The best order of 6 unequal ions in a linear harmonic trap

6 classical particles move on the x axis: 4 of kind A (charge q = 1, trap energy x²) and 2 of kind B (charge q = 4, trap energy 1.5x²). A pair at distance r adds qq′/r. Find the order in the ground state, and enclose its energy E₀.

Bounds, including the cost of other orders, are rounded outwards (lower ones down, upper ones up), and the closest rival's energy down and its slack up. Percentages come from the printed bounds.

Clusters first. Write each trap energy as kx²/2. The k total 14, so Lagrange's identity bounds the trap energy below by Σ_pairs kk′r²/28, and each pair can be minimized alone.
pair | number | energy | best r | minimum
AA | 6 | (1/7)r² + 1/r | 1.518 | 0.9880
AB | 8 | (3/14)r² + 4/r | 2.105 | 2.8497
BB | 1 | (9/28)r² + 16/r | 2.92 | 8.2201
So E₀ ≥ 36.94. The sum of a triple's three such pair energies has the minimum (certified as below) AAA 3.3068 (×4), AAB 7.1568 (×12), BAB 14.3618 (×4). Each pair lies in 4 triples, and dividing the total by 4 gives E₀ ≥ 39.13. The 15 clusters of 4, divided by 6, give 40.76. The 6 clusters of 5, divided by 4, give 42.06.

In a fixed order each pair energy is convex in x′ − x, so it lies above its tangent at trial positions, a constant force qq′/r². The particles then decouple. With G the net force on one from the others, minimizing kx²/2 − Gx gives E ≥ E_trial − Σ (kx − G)²/(2k) for that whole order. Take BAAAAB at −2.1, −0.9, −0.3, 0.3, 0.9, 2.1. For each later particle, a row gives the distance, the pair energy and the force on that particle.
B₁ | 1.2, 3.333, 2.778 | 1.8, 2.222, 1.235 | 2.4, 1.667, 0.694 | 3, 1.333, 0.444 | 4.2, 3.81, 0.907
A₂ | 0.6, 1.667, 2.778 | 1.2, 0.833, 0.694 | 1.8, 0.556, 0.309 | 3, 1.333, 0.444
A₃ | 0.6, 1.667, 2.778 | 1.2, 0.833, 0.694 | 2.4, 1.667, 0.694
A₄ | 0.6, 1.667, 2.778 | 1.8, 2.222, 1.235
A₅ | 1.2, 3.333, 2.778
particle | G | kx | slack
B₁ | −6.058 | −6.3 | 0.0098
A₂ | −1.447 | −1.8 | 0.031
A₃ | −0.153 | −0.6 | 0.050
A₄ | 0.153 | 0.6 | 0.050
A₅ | 1.447 | 1.8 | 0.031
B₆ | 6.058 | 6.3 | 0.0098
The rows' pair energies sum to 12.365 + 4.389 + 4.167 + 3.889 + 3.333, and the trap adds 15.030. The minimum for BAAAAB is therefore in [42.99, 43.18].

trial for BAAAAB | lower | upper | gap/E₀
equal spacing 0.8 from −2, matched to the equilibrium | 20 | 46 | 60%
equilibrium rounded to 0.1 | 42.99 | 43.18 | 0.44%
equilibrium rounded to 0.01 | 43.1326 | 43.1397 | 0.016%
equilibrium rounded to 0.001 | 43.139247 | 43.139307 | 0.00014%
Measured from the final upper bound, the cluster bounds leave 14%, 9.3%, 5.5% and 2.5%.

The closest rival, ABAAAB, taken at −2.28, −1.26, −0.24, 0.33, 0.91, 2.12, has the unbalanced forces 0.023, −0.052, 0.013, −0.074, 0.124, −0.054, so it can't go below its energy less its slack, 45.931 − 0.007 = 45.924. Certifying all 9 orders (up to reflection) at their equilibria, in interval arithmetic, took 0.01 s.
rank | order | spacings | E, at least
1 | BAAAAB | 1.20, 0.58, 0.56, 0.58, 1.20 | 43.139302
2 | ABAAAB | 1.02, 1.02, 0.57, 0.59, 1.20 | 45.93
3 | AABAAB | 0.66, 0.93, 0.96, 0.60, 1.21 | 47.45
4 | AAAABB | 0.65, 0.57, 0.55, 0.95, 1.69 | 47.83
5 | AAABAB | 0.65, 0.57, 0.92, 0.99, 1.24 | 48.04
6 | ABAABA | 1.01, 1.03, 0.59, 1.03, 1.01 | 48.84
7 | AABABA | 0.65, 0.92, 0.99, 1.06, 1.00 | 50.52
8 | AAABBA | 0.65, 0.57, 0.91, 1.51, 0.99 | 51.39
9 | AABBAA | 0.65, 0.91, 1.46, 0.91, 0.65 | 52.47
The first equilibrium's energy is at most 43.139303. So 43.139302 ≤ E₀ ≤ 43.139303, and the ground state is BAAAAB. Any inequivalent order costs at least 2.7 more, about 6.3% of E₀.